Gap between bands 1 and 2 in the continuum model of graphene twisted by 2°, with a sublattice mass

Write wave vectors in the basis of two unit moiré reciprocal vectors, the second 60° anticlockwise of the first, so that G has integer entries and K = (1/3, 1/3). In one valley and in meV, layer 1 has 600 σ·p + 15 σz with p = k + G + K, and layer 2 has 600 σ·p − 10 σz with p = k + G − K. Tunnelling from 2 to 1 is T = Σ (70 + 100 σ·n) exp(iq·r), over q = (−1/3, −1/3), (2/3, −1/3), (−1/3, 2/3), where n is q's direction turned anticlockwise by 90°. Number the bands in order as …, −1, 1, …, continuing from the bare cones. Bound Δ = min E₂(k) − max E₁(k).

Bounds, including those on ‖W‖ and |k| below, are rounded outwards (lower ones down, upper ones up). Percentages and bounds on Δ come from the printed numbers.

T is 70 times one sum of three phases on its diagonal, and 100 times two others off it, and the three sums' squared sizes add up to 9. So W, which is all of H but the kinetic term, has ‖W‖ ≤ 3√(70² + 100²) + 15 ≤ 382.

H has no lowest level, so a truncated matrix A gives no bound by itself. In the window |E| < 340, and for |k| ≤ 0.578, an omitted wave keeps a margin d = 600(|G ± K| − 0.578) − 382 − 340. If every d is positive, the omitted block of H − E has an inverse between ±1/d, even while W is being switched on. So by the Schur complement, with N states kept, bands 1 and 2 lie between levels N/2 + 1 and N/2 + 2 of A − R and the same levels of A + R, where R = Σ W|p⟩⟨p|W/d over the omitted states. A bound counts only if it falls inside the window. Where a coarse search puts the edges:

states | least d | E₁ at Γ, in A | certified | E₂ at (0, 1/4), in A | certified
24 | 600(√(7/3) − 0.578) − 722 ≈ −152 | 155.27 | no bound | 183.36 | no bound
48 | 600(√(13/3) − 0.578) − 722 ≈ 180 | 154.79 | [154.43, 155.10] | 182.96 | [182.65, 183.22]
108 | 600(√(25/3) − 0.578) − 722 ≈ 663 | 154.786 | [154.785, 154.786] | 182.948 | [182.947, 182.949]

In A, E₁ is too high with 24 states, and E₂ is too high with 24 or 48 states. Threefold rotations leave 1/3 of the zone, a polygon with corners Γ = (0, 0), M′ = (1/2, −1/2), M = (0, 1/2), K′ = (2/3, −1/3) and K = (1/3, 1/3).

k | bare cones | E₁ | E₂
Γ | 346, 346 | [154.7, 154.8] | [203.4, 203.5]
M′ | 173, 173 | [67.1, 67.2] | [234.3, 234.4]
K | 0, 346 | [5.4, 5.5] | [293.0, 293.1]
K′ | 0, 346 | [9.3, 9.4] | [292.9, 293.0]

A is affine in k. On a triangle, the top Ritz value of A + R in the centre's states up to band 1 is convex, and so greatest at a corner. Six triangles give E₁ ≤ 185.0:

corners | top Ritz value there
Γ, M, (1/6, 1/6) | 185.0, 98.4, 91.9
Γ, (1/3, −1/6), K | 183.3, 106.2, 76.0
Γ, M′, (1/3, −1/6) | 185.0, 98.4, 92.2
(1/6, 1/6), M, K | 93.0, 95.4, 15.1
(1/3, −1/6), M′, K′ | 93.2, 95.4, 18.7
(1/3, −1/6), K′, K | 88.8, 56.2, 116.5

For E₂, add to A − R a large multiple of the projector on the centre's states up to band 1. By its rank, the least eigenvalue is still at most the level that bounds E₂. That is concave, and so least at a corner. Six triangles give E₂ ≥ 156.0:

corners | least eigenvalue there
Γ, M, (1/6, 1/6) | 156.0, 173.2, 212.4
Γ, (1/3, −1/6), K | 158.2, 208.5, 225.5
Γ, M′, (1/3, −1/6) | 156.0, 173.1, 212.2
(1/6, 1/6), M, K | 204.9, 201.0, 286.0
(1/3, −1/6), M′, K′ | 204.8, 200.9, 285.8
(1/3, −1/6), K′, K | 217.7, 249.5, 190.7

Conversely, E₁ ≥ 154.78590 at Γ and E₂ ≤ 182.00197 at about (0.210, −0.210), found by the bisection below, so Δ ≤ 27.21607. The slack is the distance to that, as a share of its size. Now bisect the worst cell repeatedly, each half keeping its parent's bound if that is better.

triangles | max E₁ ≤ | min E₂ ≥ | Δ ≥ | slack | time
6 + 6 | 185.0 | 156.0 | −29.0 | 207% | 0.2 s
24 + 24 | 158.0 | 175.0 | 17.0 | 38% | 1.0 s
100 + 100 | 154.786 | 181.931 | 27.145 | 0.26% | 4.9 s
100 + 400 | 154.78598 | 182.00189 | 27.21591 | 0.00059% | 13 s

So 27.21591 ≤ Δ ≤ 27.21607 meV. Discarding the cells whose bounds rule them out puts the maximum within 0.0012 of Γ and the minimum within 0.002 of (0.21, −0.21), up to symmetry, so the gap is indirect.